Stability against breakup of an exciton on a neutral donor with hole mass 1 and electron mass 1.5 in a plane

Four point charges move in a continuous plane, with H = Σ pᵢ²/2mᵢ + Σᵢ<ⱼ qᵢqⱼ/rᵢⱼ and ħ = 1. Particles 1 to 4 have charges +1, −1, −1, +1 and masses ∞, 1.5, 1.5, 1. E is the bottom of the spectrum, with identical particles symmetric in space. Labels such as 12 name groups of particles. Is there a bound state, and by how much?

All bounds are rounded outwards (lower ones down, upper ones up), with T and the required −V rounded up. Percentages come from the printed numbers and, except the first trial function's, are rounded down.

By the HVZ theorem the continuum starts at the lowest breakup into two fragments. A trial energy proves binding only against lower bounds on those. A fragment with no attraction counts as 0, and a pair with attraction −g/r and ν = 1/mᵢ + 1/mⱼ has −2g²/ν. Triples are bounded below by a verified local energy (Barta) or by their pairs. Upper bounds come from Gaussians or from their own breakups. Rounded outwards:
12, 13: g = 1, ν = 2/3, energy −3
24, 34: g = 1, ν = 5/3, energy −1.2
123: [−3.3836, −3.3603], at least 12% below its pair 12
124, 134: [−3.0078, −3.0000], not shown to be below its pair 12
234: [−1.3664, −1.3562], at least 13% below its pair 24

The breakups, up to symmetry, are:
fragments | their charges | energy
12 + 34 | 0, 0 | −4.2
123 + 4 | −1, +1 | [−3.3836, −3.3603]
124 + 3 | +1, −1 | [−3.0078, −3.0000]
234 + 1 | −1, +1 | [−1.3664, −1.3562]
14 + 23 | +2, −2 | 0
The lowest is 12 + 34.

A first trial function is exp(−Σ aᵢⱼrᵢⱼ²), with a₁₂ = a₁₃ = 1.5, a₂₄ = a₃₄ = 0.24 and the rest zero. Its kinetic energy is Σaν ≈ (2 × 1.5 × 2/3 + 2 × 0.24 × 5/3) ≈ 2.80. Each ⟨1/r⟩ is √(2π/Ω), where Ω is the pair's resistance in a network of conductances aᵢⱼ: Ω₁₂ = Ω₁₃ = 0.6207, Ω₁₄ = 2.417, Ω₂₃ = 1.149, Ω₂₄ = Ω₃₄ = 2.371. The potential energy is −2 × 3.182 + 1.612 + 2.338 − 2 × 1.628 ≈ −5.67. The total, about −2.87, is 32% short of −4.2000.

Sums of such Gaussians, symmetrized and with every aᵢⱼ locally optimized as a random search adds terms, under a growing cap on their widths, give in ball arithmetic the upper bounds U. Margins are relative, and rounded down.
Gaussians | U | margin below −4.2000 | seconds
1 | −3.54 | −15.8% | 0.02
3 | −4.26 | 1.42% | 0.08
8 | −4.54 | 8.09% | 0.3
20 | −4.6448 | 10.5% | 1
60 | −4.6647 | 11.0% | 2.6
200 | −4.6664 | 11.1% | 11

U first passes −4.2000 with three Gaussians. The system is bound, by at least 0.466. A separate splitting of H into triples gives E ≥ −5.394, so the binding energy is at most 1.20.

In the last trial state (⟨1/r⟩ is rounded so as to raise the energy, and ⟨r⟩ is uncertified):
pairs | qᵢqⱼ | ⟨1/r⟩ | ⟨r⟩ | ⟨r⟩ of the pair alone
12, 13 | −1 | 4.4093 | 0.515 | 0.333
14 | +1 | 1.6700 | 0.929 | –
23 | +1 | 1.9898 | 0.809 | –
24, 34 | −1 | 2.0869 | 0.900 | 0.833
Its potential energy is thus V ≤ −9.3326, and its kinetic energy is found to be T ≤ 2.8746/m₂ + 2.8746/m₃ + 0.83371/m₄. For other masses the same state, best dilated, gives E ≤ −V²/(4T). That proves binding if it's below each breakup whose fragments don't have opposite charges, since a 1/r tail binds any that do. For example:
change | T | E ≤ | those breakups ≥ | verdict
m₂ × 0.5 | 6.5830 | −3.307 | −3.858 (13 + 24) | undecided
m₂ × 0.9 | 4.8795 | −4.462 | −4.149 (13 + 24) | bound
m₂ × 1.1 | 4.4923 | −4.847 | −4.500 (12 + 34) | bound
m₂ × 2 | 3.7084 | −5.871 | −7.200 (12 + 34) | undecided
m₄ × 0.5 | 5.5003 | −3.958 | −3.750 (12 + 34) | bound
m₄ × 0.9 | 4.7592 | −4.575 | −4.125 (12 + 34) | bound
m₄ × 1.1 | 4.5908 | −4.743 | −4.270 (12 + 34) | bound
m₄ × 2 | 4.2497 | −5.123 | −4.715 (12 + 34) | bound
m₂ and m₃ × 0.5 | 8.4994 | −2.561 | −2.358 (12 + 34) | bound
m₂ and m₃ × 0.9 | 5.0924 | −4.275 | −3.849 (12 + 34) | bound
m₂ and m₃ × 1.1 | 4.3181 | −5.042 | −4.546 (12 + 34) | bound
m₂ and m₃ × 2 | 2.7502 | −7.917 | −7.500 (12 + 34) | bound
At the original masses it's enough that −V ≥ 8.8544 > √(4 × 4.6666 × 4.2000). The repulsions add up to at most 3.660 and can only raise thresholds, so they could all be 13% stronger.